Ising model on the rectangular lattice: how to share the energy among clusters

The infinite rectangular lattice consists of the integer points (x, y), with metric R² = x² + 2y². Each site has a spin σ = ±1, and H = Σ J σᵢσⱼ − Σ h σᵢ, counting each pair once, with couplings labelled by symmetry class.

class | R² | example | pairs per site
1 | 1 | (0,0) to (1,0) | 1
2 | 2 | (0,0) to (0,1) | 1
5 | 6 | (0,0) to (2,1) | 2

Bound the ground-state energy per site, E₀, for (J₁, J₂, J₅, h) = (10, 4, −2, 19), (6, 3, −2, 4) and (5, −1, 1, 11).

With spatial averages M = ⟨σ⟩ and C = ⟨σᵢσⱼ⟩, the energy per site is E = J₁C₁ + J₂C₂ + 2J₅C₅ − hM. If a cluster's energy ε averages to E over its symmetry images, then E₀ ≥ min ε. Equal shares divide each coefficient by the number of such terms in the cluster. Optimized shares, from a linear program, move weight between terms that are congruent under the lattice's symmetries. Consistent marginals also allow differences of congruent products that are not in H, which average to zero too. Every bound is checked exactly on all states. The clusters need not be nested, and a site's letter also stands for its value.

sites | cluster | terms in M, C₁, C₂, C₅ | states up to symmetry
4 | a (−1,0), b (0,0), c (0,1), d (1,1) | 4, 2, 1, 1 | 10
6 | a (0,0), b (1,0), c (2,0), d (0,1), e (1,1), f (2,1) | 6, 4, 3, 2 | 24
8 | a (−1,0), b (0,0), c (1,0), d (2,0), e (−1,1), f (0,1), g (1,1), k (2,1) | 8, 6, 4, 4 | 76
10 | a (−1,0), b (0,0), c (1,0), d (2,0), e (3,0), f (−1,1), g (0,1), k (1,1), l (2,1), m (3,1) | 10, 8, 5, 6 | 288
12 | a (0,−1), b (−2,0), c (−1,0), d (0,0), e (1,0), f (2,0), g (−2,1), k (−1,1), l (0,1), m (1,1), o (2,1), p (0,2) | 12, 8, 7, 10 | 1120

The 6-site cluster can be checked by hand. The table below lists its states up to symmetry, with their sums of the terms in M, C₁, C₂, C₅, and their energies.
For (10, 4, −2, 19), equal shares for (M, C₁, C₂, C₅) are (−19/6, 5/2, 4/3, −2), which gives ε₁ ≥ −49/3. Adding (17/48)(a + c + d + f) − (17/24)(b + e) + (5/48)(ad + cf) − (5/24)be, which averages to 0, gives ε₁′ ≥ −27/2.
For (6, 3, −2, 4), equal shares are (−2/3, 3/2, 1, −2), which gives ε₂ ≥ −25/3. Adding (1/6)(a + c + d + f) − (1/3)(b + e), which averages to 0, gives ε₂′ ≥ −7.
For (5, −1, 1, 11), equal shares are (−11/6, 5/4, −1/3, 1), which gives ε₃ ≥ −23/3. Adding (1/12)(a + c + d + f) − (1/6)(b + e), which averages to 0, gives ε₃′ ≥ −7.

abcdef | sums of its terms | 6ε₁ | 4ε₁′ | 6ε₂ | ε₂′ | 12ε₃ | 3ε₃′
++++++ | 6, 4, 3, 2 | −54 | −36 | 6 | 1 | −60 | −15
+++++− | 4, 2, 1, 0 | −38 | −29 | 8 | 1 | −62 | −16
++++−+ | 4, 0, 1, 2 | −92 | −54 | −34 | −5 | −68 | −16
++++−− | 2, 2, −1, 0 | −16 | −7 | 4 | 1 | −10 | −2
+++−+− | 2, 0, −1, −2 | −22 | −22 | 10 | 1 | −64 | −17
+++−−− | 0, 4, −3, −2 | 60 | 40 | 42 | 7 | 48 | 12
++−++− | 2, 0, 3, −2 | 10 | 1 | 34 | 5 | −80 | −21
++−+−+ | 2, −2, −1, 0 | −76 | −47 | −32 | −5 | −70 | −17
++−+−− | 0, 0, 1, −2 | 32 | 23 | 30 | 5 | −28 | −7
++−−++ | 2, 0, −1, 2 | −70 | −54 | −38 | −7 | −16 | −5
++−−+− | 0, −2, 1, 0 | −22 | −24 | −12 | −3 | −34 | −10
++−−−+ | 0, 0, −3, 2 | −48 | −32 | −42 | −7 | 36 | 9
++−−−− | −2, 2, −1, 0 | 60 | 38 | 20 | 3 | 78 | 19
+−++−+ | 2, −4, 3, 2 | −98 | −54 | −50 | −7 | −92 | −21
+−++−− | 0, −2, 1, 0 | −22 | −7 | −12 | −1 | −34 | −7
+−+−+− | 0, −4, −3, −2 | −60 | −40 | −30 | −5 | −72 | −18
+−+−−− | −2, 0, −1, −2 | 54 | 40 | 26 | 5 | 24 | 7
+−−+−− | −2, 0, 3, −2 | 86 | 63 | 50 | 9 | 8 | 3
+−−−+− | −2, −2, −1, 0 | 0 | −2 | −16 | −3 | 18 | 4
+−−−−+ | −2, 0, −1, 2 | 6 | 8 | −22 | −3 | 72 | 19
+−−−−− | −4, 2, 1, 0 | 114 | 78 | 40 | 7 | 114 | 29
−+−−+− | −2, −4, 3, 2 | −22 | −26 | −34 | −7 | −4 | −3
−+−−−− | −4, 0, 1, 2 | 60 | 36 | −2 | −1 | 108 | 26
−−−−−− | −6, 4, 3, 2 | 174 | 116 | 54 | 9 | 204 | 51

For (10, 4, −2, 19), take σ = −1 only where x + 2y ≡ 0 mod 4 (4-site cell). Its moments (M, C₁, C₂, C₅) are (1/2, 0, 0, 1), so E₀ ≤ −27/2. The table gives a lowest state of each cluster under equal shares, and its lower bounds. Gaps, in brackets, are relative to the ordering energy (a uniformly random configuration’s energy minus this one’s), 27/2. Consistent marginals gain nothing over optimized shares on these clusters. An entry “same” repeats the bound to its left.

sites | lowest state | equal | optimized
4 | ++−+ | −35/2 (30%) | −15 (11%)
6 | +−++−+ | −49/3 (21%) | −27/2
8 | +++−+−++ | −27/2 | same
10 | +++−++−+++ | −73/5 (8.1%) | −27/2
12 | ++−+−++−+−++ | −49/3 (21%) | −27/2

So E₀ = −27/2. On 4 sites equal shares pick ++−+, which, averaged over the cluster's symmetries, gives ⟨b⟩ = 0 but ⟨a⟩ = 1, although these are congruent.

For (6, 3, −2, 4), take σ = −1 only where x ≡ 0 mod 2 (2-site cell). Its moments are (0, −1, 1, 1), so E₀ ≤ −7. Gaps, in brackets, are relative to the ordering energy, 7. Consistent marginals gain nothing over optimized shares on these clusters.

sites | lowest state | equal | optimized
4 | ++−+ | −9 (29%) | −25/3 (19%)
6 | +−++−+ | −25/3 (19%) | −7
8 | +−−+−++− | −9 (29%) | −7
10 | +−+−++−+−+ | −39/5 (11%) | −7
12 | ++−+−++−+−++ | −25/3 (19%) | −7

So E₀ = −7.

For (5, −1, 1, 11), take σ = −1 only where x ≡ 0 mod 3 (3-site cell). Its moments are (1/3, −1/3, 1, −1/3), so E₀ ≤ −7. Gaps, in brackets, are relative to the ordering energy, 7. Consistent marginals gain nothing over optimized shares on these clusters.

sites | lowest state | equal | optimized
4 | +++− | −17/2 (21%) | −7
6 | +−++−+ | −23/3 (9.5%) | −7
8 | ++−+++−+ | −49/6 (17%) | −7
10 | ++−++++−++ | −124/15 (18%) | −7
12 | ++−+−++−+−++ | −23/3 (9.5%) | −7

So E₀ = −7.

The linear programs for the two largest clusters took 0.2 s on 10 sites and 0.7 s on 12 sites.